Two-electron density-matrix bounds for HCPH, (7e, 6o)

The model geometry is planar Cs, with these bond lengths in Å: C–P 1.63; C–H1 1.09; P–H2 1.44. Angles: H1–C–P 140°, H2–P–C 99°. Dihedral: H1–C–P–H2 180°. H is the Coulomb Hamiltonian of 7 electrons in the 6 natural orbitals of a ²A′ CASSCF/cc-pVDZ solution, with 8 inner orbitals (7 a′, 1 a″) kept full. This finite model is defined by its integrals in double precision, and its lower bounds say nothing about the continuum.

Orbitals (Cs labels; main atomic weights):
1 (a′): mixed; P 3p 57%, P 3s 21%
2 (a′): σ(C–H1); H1 1s 40%, C 2p 30%
3 (a″): π(C–P); P 3p 53%, C 2p 46%
4 (a′): on C; C 2p 79%, C 2s 9%
5 (a″): π*(C–P); C 2p 53%, P 3p 47%
6 (a′): σ*(C–H1); H1 1s 56%, C 2p 25%

The determinant Φ with occupations |222100⟩ and unpaired spins up lies at −379.6631 hartree. E is H's lowest doublet eigenvalue, in millihartree (mEh) from there, and −E will be called the correlation energy. How closely does each positivity condition bound E, and what does it forbid?

Energy bounds are rounded outwards (lower ones down, upper ones up). The gaps and percentages that follow come from the printed numbers, and are rounded down where marked ≥.

⟨H⟩ is linear in the one- and two-electron density matrices (the moments), so its minimum under conditions that every state obeys is a lower bound, here certified in interval arithmetic. The minimizing moments are called the optimum. With annihilators a, occupations n = a†a and their total N, ⟨B†B⟩ ≥ 0 for any linear combination B of monomials aa (D), a†a† (Q) or a†a (G). For aaa (T1) or a†aa (T2), the three-electron terms cancel in ⟨B†B + BB†⟩ ≥ 0. With S_z = S = 1/2, the sum rules are ⟨X(N↑ − 4)⟩ = ⟨X(N↓ − 3)⟩ = ⟨XS₊⟩ = 0 for X = 1 or a†a. They fix 6 ↑↑, 12 ↑↓ and 3 ↓↓ electron pairs, and 1, 6 and 3 hole pairs. The 500 distinct moments fill blocks of these sizes.
operators | A′ | A″
D, Q, ΔS_z = 0 | 20 | 16
D, Q, ΔS_z = ±1 | 7 | 8
G, ΔS_z = 0 | 40 | 32
G, ΔS_z = ±1 | 20 | 16
T1, ΔS_z = ±1/2 | 44 | 46
T1, ΔS_z = ±3/2 | 8 | 12
T2, ΔS_z = ±1/2 | 156 | 150
T2, ΔS_z = ±3/2 | 44 | 46

H couples Φ by V = 118 mEh to a function with occupations |220120⟩ that lies Δ = 476 above it, so those two alone reach about Δ/2 − √(V² + Δ²/4) = −28. Full CI (108 ²A′ functions) gives a state Ψ with the leading weights |222100⟩ 0.918, |220120⟩ 0.044, |221110⟩ 0.014, |121210⟩ 0.0089, |202102⟩ 0.0062, |211111⟩ 0.0023 and occupations 1.986, 1.979, 1.884, 1.011, 0.121, 0.020. Ψ proves E ≤ −56.9927 and is numerically exact, so a lower bound's gap to that is its own slack. Among cheaper upper bounds, CISD (45 functions) gives −54.7, CISDT (88 functions) gives −55.68 and CISDTQ (106 functions) gives −56.971, with excitations counted by orbital occupations.

In the ladder, Pauli caps each spin orbital at one electron. An eigenvalue is the least value of a condition's mean square over B with coefficients of norm 1, and the last column has those below −10⁻⁵ of the next two conditions, at each optimum.
conditions | E ≥ | gap | gap over −E | seconds | eigenvalues
D | −2859 | 2802.0073 | 4916% | 0.1 | Q −2.5, G −8.9
D+Pauli | −1780 | 1723.0073 | 3023% | 0.1 | Q −1.0, G −4.2
DQ | −142.4 | 85.4073 | 150% | 0.2 | G −0.47, T1 −0.20
DG | −64.66 | 7.6673 | 13% | 0.3 | Q −0.033, T1 −0.030
DQG | −60.93 | 3.9373 | 6.9% | 0.4 | T1 −0.0050, T2 −0.0066
DQG+T1 | −57.725 | 0.7323 | 1.3% | 0.6 | T2 −0.0013
DQG+T2 | −57.0444 | 0.0517 | 0.091% | 2.6 | –
DQG+T1+T2 | −57.0442 | 0.0515 | 0.090% | 2.8 | –

D alone lets orbital 2 [σ(C–H1)] hold 3.44 electrons, and Pauli closes 39% of the D gap.

The D+Pauli optimum violates Q, for example on orbital 1 [mixed]. For B = a†₁↑a†₁↓, B†B = (1−n₁↑)(1−n₁↓) = 1 − n₁↑ − n₁↓ + n₁↑n₁↓ has the mean 0.001 in Ψ, but −0.866 in that optimum. In all, Q closes 95% of the D+Pauli gap. Imposing this inequality alone gives E ≥ −1731, or 3.0% of the gain from Q.

The DQ optimum violates G, for example on orbitals 1 [mixed], 3 [π(C–P)], 4 [on C] and 5 [π*(C–P)]. Take B₁ = a†₅↑a₃↑, B₂ = a†₄↓a₁↓ and B₃ = a†₃↓a₅↓.
rounded mean of | Ψ | DQ
B₁†B₁ = n₃↑(1−n₅↑) = n₃↑ − n₃↑n₅↑ | 0.932 | 0.898
B₂†B₂ = n₁↓(1−n₄↓) = n₁↓ − n₁↓n₄↓ | 0.977 | 0.864
B₃†B₃ = (1−n₃↓)n₅↓ = n₅↓ − n₃↓n₅↓ | 0.050 | 0.089
B₁†B₂ = a†₃↑a₅↑a†₄↓a₁↓ = −a†₃↑a†₄↓a₅↑a₁↓ | 0.011 | 0.011
B₁†B₃ = a†₃↑a₅↑a†₃↓a₅↓ = a†₃↑a†₃↓a₅↓a₅↑ | −0.202 | −0.289
B₂†B₃ = a†₁↓a₄↓a†₃↓a₅↓ = a†₁↓a†₃↓a₅↓a₄↓ | −0.046 | −0.265
For B = B₁ + B₂ + 3B₃, the last column gives ⟨B†B⟩ = 0.898 + 0.864 + 9×0.089 + 2×0.011 − 6×0.289 − 6×0.265 = −0.739, against 0.893 in Ψ. In all, G closes 95% of the DQ gap. Imposing this 3×3 block alone gives E ≥ −134.7, or 9.5% of the gain from G. All of G on these 4 orbitals gives E ≥ −110.4, or 39% of that gain.

The DG optimum violates Q, for example on orbitals 3 [π(C–P)] and 5 [π*(C–P)]. Take B₁ = a†₅↑a†₅↓ and B₂ = a†₃↑a†₃↓.
rounded mean of | Ψ | DG
B₁†B₁ = (1−n₅↑)(1−n₅↓) = 1 − n₅↑ − n₅↓ + n₅↑n₅↓ | 0.927 | 0.912
B₂†B₂ = (1−n₃↑)(1−n₃↓) = 1 − n₃↑ − n₃↓ + n₃↑n₃↓ | 0.045 | 0.040
B₁†B₂ = a₅↓a₅↑a†₃↑a†₃↓ = a†₃↑a†₃↓a₅↓a₅↑ | −0.202 | −0.208
In the last column the cross term's size exceeds the Cauchy–Schwarz limit √(0.912×0.040) = 0.191. For B = B₁ + 4B₂, ⟨B†B⟩ = 0.912 + 16×0.040 − 8×0.208 = −0.112, against 0.031 in Ψ. In all, Q closes 49% of the DG gap. Imposing this 2×2 block alone gives E ≥ −64.48, or 4.8% of the gain from Q. All of Q on these 2 orbitals gives E ≥ −64.40, or 7.0% of that gain.

The DQG optimum violates T1, for example on orbitals 2 [σ(C–H1)], 5 [π*(C–P)] and 6 [σ*(C–H1)]. For B = a₆↑a₅↑a₂↓ (braces are anticommutators), {B†, B} = n₂↓n₅↑n₆↑ + (1−n₂↓)(1−n₅↑)(1−n₆↑) = 1 − n₂↓ − n₅↑ − n₆↑ + n₂↓n₅↑ + n₂↓n₆↑ + n₅↑n₆↑ has the mean 0.0004 in Ψ, but −0.0016 in that optimum. In all, T1 closes 81% of the DQG gap. Imposing this inequality alone gives E ≥ −60.90, or 0.9% of the gain from T1. All of T1 on these 3 orbitals gives E ≥ −60.70, or 7.2% of that gain.

The DQG optimum violates T2, for example on orbitals 2 [σ(C–H1)], 4 [on C] and 6 [σ*(C–H1)]. Take B₁ = a†₄↓a₆↑a₄↑ and B₂ = a†₆↓a₆↑a₂↑.
rounded mean of | Ψ | DQG
{B₁†, B₁} = n₄↑(1−n₄↓)n₆↑ + (1−n₄↑)n₄↓(1−n₆↑) = n₄↓ − n₄↑n₄↓ + n₄↑n₆↑ − n₄↓n₆↑ | 0.0182 | 0.0159
{B₂†, B₂} = n₂↑n₆↑(1−n₆↓) + (1−n₂↑)(1−n₆↑)n₆↓ | 0.0016 | 0.0003
{B₁†, B₂} = −[n₆↑ + (1−n₆↑)]a†₄↑a†₆↓a₄↓a₂↑ = −a†₄↑a†₆↓a₄↓a₂↑ | 0.0041 | 0.0061
In the last column the cross term's size exceeds the Cauchy–Schwarz limit √(0.0159×0.0003) = 0.0022. For B = B₁ − 2B₂, ⟨B†B + BB†⟩ = 0.0159 + 4×0.0003 − 4×0.0061 = −0.0073, against 0.0082 in Ψ. In all, T2 closes 99% of the DQG gap. Imposing this 2×2 block alone gives E ≥ −60.77, or 4.1% of the gain from T2. All of T2 on these 3 orbitals gives E ≥ −60.55, or 9.8% of that gain.

The DQG+T1 optimum violates T2, for example on orbitals 1 [mixed], 2 [σ(C–H1)], 3 [π(C–P)], 4 [on C] and 5 [π*(C–P)]. Take B₁ = a†₃↑a₅↓a₄↓, B₂ = a†₅↑a₃↓a₁↓, B₃ = a†₃↑a₃↓a₁↓ and B₄ = a†₂↑a₂↓a₁↓, with {B₁†, B₂} = {B₁†, B₄} = 0.
rounded mean of | Ψ | DQG+T1
{B₁†, B₁} = (1−n₃↑)n₄↓n₅↓ + n₃↑(1−n₄↓)(1−n₅↓) = n₃↑ − n₃↑n₄↓ − n₃↑n₅↓ + n₄↓n₅↓ | 0.92670 | 0.92656
{B₂†, B₂} = n₁↓n₃↓(1−n₅↑) + (1−n₁↓)(1−n₃↓)n₅↑ | 0.92706 | 0.92624
{B₃†, B₃} = n₁↓(1−n₃↑)n₃↓ + (1−n₁↓)n₃↑(1−n₃↓) | 0.00684 | 0.00637
{B₄†, B₄} = n₁↓(1−n₂↑)n₂↓ + (1−n₁↓)n₂↑(1−n₂↓) | 0.00162 | 0.00197
{B₁†, B₃} = [(1−n₃↑) + n₃↑]a†₄↓a†₅↓a₃↓a₁↓ = a†₄↓a†₅↓a₃↓a₁↓ | −0.04647 | −0.04923
{B₂†, B₃} = −[n₁↓n₃↓ − (1−n₁↓)(1−n₃↓)]a†₃↑a₅↑ = (1 − n₁↓ − n₃↓)a†₃↑a₅↑ | 0.05118 | 0.05068
{B₂†, B₄} = [n₁↓ + (1−n₁↓)]a†₂↑a†₃↓a₅↑a₂↓ = a†₂↑a†₃↓a₅↑a₂↓ | −0.00021 | −0.00018
{B₃†, B₄} = [n₁↓ + (1−n₁↓)]a†₂↑a†₃↓a₃↑a₂↓ = a†₂↑a†₃↓a₃↑a₂↓ | −0.00140 | −0.00153
For B = B₁ − B₂ + 17B₃ + 12B₄, the last column gives ⟨B†B + BB†⟩ = 0.92656 + 0.92624 + 289×0.00637 + 144×0.00197 − 34×0.04923 − 34×0.05068 + 24×0.00018 − 408×0.00153 = −0.03945, against 0.17754 in Ψ. In all, T2 closes 93% of the DQG+T1 gap. Imposing this 4×4 block alone gives E ≥ −57.723, or 0.3% of the gain from T2. All of T2 on these 5 orbitals gives E ≥ −57.637, or 13% of that gain.

The optima's moments, here and above, are uncertified. In this selection, n with no arrow counts both spins, and S is an orbital's spin.
rounded mean of | Ψ | DQG+T1+T2 | DQG+T1 | DQG | DQ
n₁ | 1.986 | 1.986 | 1.984 | 1.982 | 1.868
n₂ | 1.979 | 1.979 | 1.979 | 1.976 | 1.925
n₃ | 1.884 | 1.884 | 1.884 | 1.879 | 1.815
n₄ | 1.011 | 1.011 | 1.011 | 1.013 | 1.127
n₅ | 0.121 | 0.121 | 0.122 | 0.127 | 0.191
n₆ | 0.020 | 0.020 | 0.021 | 0.023 | 0.074
a†₅↑a†₅↓a₃↓a₃↑ | −0.202 | −0.202 | −0.202 | −0.205 | −0.289
a†₆↑a†₆↓a₂↓a₂↑ | −0.082 | −0.082 | −0.082 | −0.090 | −0.166
a†₅↑a†₅↓a₁↓a₁↑ | −0.035 | −0.035 | −0.036 | −0.033 | −0.038
S₃·S₄ | −0.008 | −0.008 | −0.007 | −0.007 | 0.000
S₄·S₅ | −0.006 | −0.006 | −0.006 | −0.006 | 0.012

So −57.0442 ≤ E ≤ −56.9927. CISD provably holds at least 54.7/60.93 ≥ 89.7% of the correlation energy by DQG, and 54.7/57.0442 ≥ 95.8% by DQG+T1+T2.